Delsarte–Yudin bounds for 55 particles on the sphere S² with the long-range repulsion −r

N = 55 classical particles lie on the unit sphere in ℝ³, and r is the chord between two. The energy E sums −r over all 1485 pairs, and E₀ is its minimum.

Bounds are rounded outwards (lower ones down, upper ones up). Gaps come from the printed bounds, and shares of the gap are rounded so that they add up.

With t = x·y = 1 − r²/2, a pair has f(t) = −(2 − 2t)^(1/2). The zonal polynomials of S² are P₁ = t, P₂ = (3t² − 1)/2, P₃ = (5t³ − 3t)/2, P₄ = (35t⁴ − 30t² + 3)/8, P₅ = (63t⁵ − 70t³ + 15t)/8, P₆ = (231t⁶ − 315t⁴ + 105t² − 5)/16, … By the addition theorem, each structure factor S_k = 1 + (2/55) Σ_pairs P_k(t) is a sum of squares. For h = Σ c_k P_k,
E = 1512.5 c₀ − 27.5 h(1) + Σ_pairs (f − h) + 27.5 Σ_(k≥1) c_k S_k,
so E₀ ≥ 1512.5 c₀ − 27.5 h(1) if h ≤ f and c₁, c₂, … ≥ 0.

Where should h touch f? The uniform moments are ⟨t^j⟩ = 0, 1/3, 0, 1/5, 0, 1/7, 0, 1/9, 0, … If S₁ to S_m vanished, a particle's 54 partners would have Σ t^j = 55⟨t^j⟩ − 1 = −1, 52/3, −1, 10, −1, 48/7, −1, 46/9, −1, … up to j = m. Rule m, the Gauss or Radau quadrature for these sums, puts w partners at each root t of a polynomial. As f's derivatives are nonnegative, its Hermite interpolant there is an h ≤ f. Each has c_k ≥ 0, and proves E₀ ≥ 27.5 Σ w f. The last column is the rule's own 1 + Σ w P_(m+1)(t), which no real configuration can make negative. The table skips some m, and its entries are calculated from the unrounded t and w.
m | polynomial | t (w) | f(t) | lower bound | S_(m+1)
1 | 54t + 1 | −0.019 (54) | −1.427 | −2120 | −26
2 | (t + 1)(159t − 49) | −1 (13.49), 0.308 (40.51) | −2.000, −1.176 | −2052.3 | −28
3 | 153t² + 6t − 49 | −0.586 (26.95), 0.547 (27.05) | −1.781, −0.9522 | −2028.2 | −19
4 | (t + 1)(245t² − 86t − 49) | −1 (5.98), −0.305 (27.6), 0.656 (20.42) | −2.000, −1.615, −0.8295 | −2020.86 | −20
5 | 230t³ + 15t² − 132t − 3 | −0.780 (14.93), −0.023 (23.9), 0.737 (15.17) | −1.887, −1.430, −0.7249 | −2017.03 | −15
7 | 273t⁴ + 28t³ − 222t² − 12t + 21 | −0.865 (9.3), −0.358 (17.44), 0.304 (17.5), 0.817 (9.77) | −1.931, −1.648, −1.180, −0.6045 | −2014.516 | −12
9 | 378t⁵ + 63t⁴ − 392t³ − 42t² + 78t + 3 | −0.910 (6.26), −0.556 (12.66), −0.038 (15.09), 0.484 (12.86), 0.854 (7.13) | −1.954, −1.764, −1.441, −1.016, −0.5406 | −2013.855 | −9.2
11 | 4389t⁶ + 1386t⁵ − 5355t⁴ − 1260t³ + 1575t² + 210t − 65 | −0.937 (4.37), −0.686 (9.22), −0.292 (12.05), 0.159 (12.29), 0.572 (10.04), 0.868 (6.03) | −1.968, −1.836, −1.607, −1.297, −0.9252, −0.5139 | −2013.7057 | −4.2
12 | (t + 1)(5577t⁶ + 198t⁵ − 6435t⁴ − 180t³ + 1755t² + 30t − 65) | −1 (0.96), −0.874 (5.69), −0.598 (9.27), −0.219 (11.3), 0.200 (11.39), 0.586 (9.49), 0.870 (5.89) | −2.000, −1.936, −1.788, −1.561, −1.265, −0.9103, −0.5108 | −2013.6946 | 1.1
At m = 13, the rule has a root outside (−1, 1). Rule 12 has S₁₄ = 14, S₁₅ = −1.2, S₁₆ = −3.7, S₁₇ = 0.30, S₁₈ = 0.21.

For an explicit h of degree 5, round the nodes to −0.8, −0.8, 0, 0, 0.7, 0.7 (doubled where h is tangent). Calculated unrounded and shown to 5 decimals, f's divided differences are
order 0: −1.89737, −1.89737, −1.41421, −1.41421, −0.7746, −0.7746
order 1: 0.52705, 0.60394, 0.70711, 0.91374, 1.29099
order 2: 0.09612, 0.12896, 0.29519, 0.53894
order 3: 0.04105, 0.11082, 0.34821
order 4: 0.04652, 0.15826
order 5: 0.0745
h = −1.89737 + 0.52705(t + 0.8) + 0.09612(t + 0.8)² + 0.04105(t + 0.8)²t + 0.04652(t + 0.8)²t² + 0.0745(t + 0.8)²t²(t − 0.7)
= −1.41421 + 0.70711t + 0.15819t² + 0.07971t³ + 0.11356t⁴ + 0.0745t⁵
= −1.33877 + 0.78686 P₁ + 0.17035 P₂ + 0.065 P₃ + 0.02596 P₄ + 0.00946 P₅.
Here f − h = (t + 0.8)²t²(t − 0.7)² f⁽⁶⁾(ξ)/720 ≥ 0, h(1) = −0.28114 and E₀ ≥ −2017.2.

Rule 12 violates S₁₅ ≥ 0. Linear programs go further, with h ≤ f proved in interval arithmetic.
degree | k > 12 held at S_k ≈ 0 | nearest shells t (w) with w ≥ 0.01, uncertified | lower bound | next S_k ≤ −0.002 (k ≤ 34) | seconds
15 | 15 | 0.201 (11.36), 0.586 (9.47), 0.87 (5.89) | −2013.6944 | S₁₆ = −4.9 | 0.05
16 | 15, 16 | 0.213 (10.89), 0.588 (9.36), 0.87 (5.87) | −2013.6933 | S₁₇ = −4.3 | 0.06
17 | 15, 16, 17 | 0.234 (9.71), 0.591 (9.19), 0.87 (5.85) | −2013.6923 | S₁₈ = −5.7 | 0.06
18 | 15, 16, 17, 18 | 0.295 (6.04), 0.596 (8.85), 0.87 (5.82) | −2013.6909 | S₁₉ = −5.4 | 0.06
34 | 15, 16, 17, 18, 19, 20, 21, 22, 25, 26, 30, 31, 32, 33, 34 | 0.518 (5.07), 0.633 (5.14), 0.871 (5.72) | −2013.6875 | – | 0.1

The best of 1000 numerical descents has, numerically, the point group C2, 28 kinds of site and the Delaunay coordinations 5 (×12), 6 (×43), with t from −1 to 0.895. Its verified energy gives −2013.6875 ≤ E₀ ≤ −2013.6668. Random positions average −1980.00, so the correlation energy (the amount that the upper bound saves) is 33.67. Relative to the correlation energy, the gap is 316% at degree 1, 115% at 2, 43% at 3, 21% at 4, 10% at 5, 2.5% at 7, 0.56% at 9, 0.12% at 11, 0.083% at 12, 0.082% at 15, 0.079% at 16, 0.076% at 17, 0.072% at 18 and 0.061% at 34.

Of the remaining gap of 0.0207, Σ (f − h) supplies 40.6% (all shares are uncertified, and from unrounded values). Here the trial's pairs are assigned to the relaxed optimum's nearest shell in t, for the first 7 of 15:
r | partners, relaxed | partners, trial | share of gap
0.508 | 5.72 | 5.78 | 38.0%
0.857 | 5.14 | 5.05 | 2.2%
0.982 | 5.07 | 5.42 | 0.3%
1.247 | 5.27 | 3.85 | under 0.1%
1.263 | 3.29 | 4.18 | under 0.1%
1.395 | 4.00 | 4.44 | under 0.1%
1.541 | 2.28 | 3.02 | under 0.1%
The S_k supply 59.4%, with 28.0% from those that the next table leaves out. Forbidding P_k at degree 34 adds the last column to the relative gap. A 0 means zero within the solvers' tolerance.
k | c_k | relaxed S_k | trial S_k | share of gap | loss
1 | 0.797 | 0 | 0 | 0% | 2100%
2 | 0.186 | 0 | 2.6×10⁻⁶ | 0.1% | 258%
9 | 0.00278 | 0 | 0.017 | 6.3% | 0.94%
10 | 0.00132 | 0 | 0.059 | 10.4% | 0.41%
11 | 0.000514 | 0 | 0.048 | 3.3% | 0.16%
12 | 0.000130 | 0 | 0.41 | 7.0% | 0.018%
13 | 0 | 4.3 | 5.4 | 0% | 0
14 | 0 | 7.4 | 4.1 | 0% | 0
15 | 4.57×10⁻⁵ | 0 | 0.71 | 4.3% | 0.0073%

No slack term can exceed the gap, so a ground state has every r ≥ 0.24 (by interval bounds on the last f − h; the trial's least is 0.458) and S₁ ≤ 0.0207/(27.5c₁) ≤ 0.00095, or |Σx| ≤ 0.23.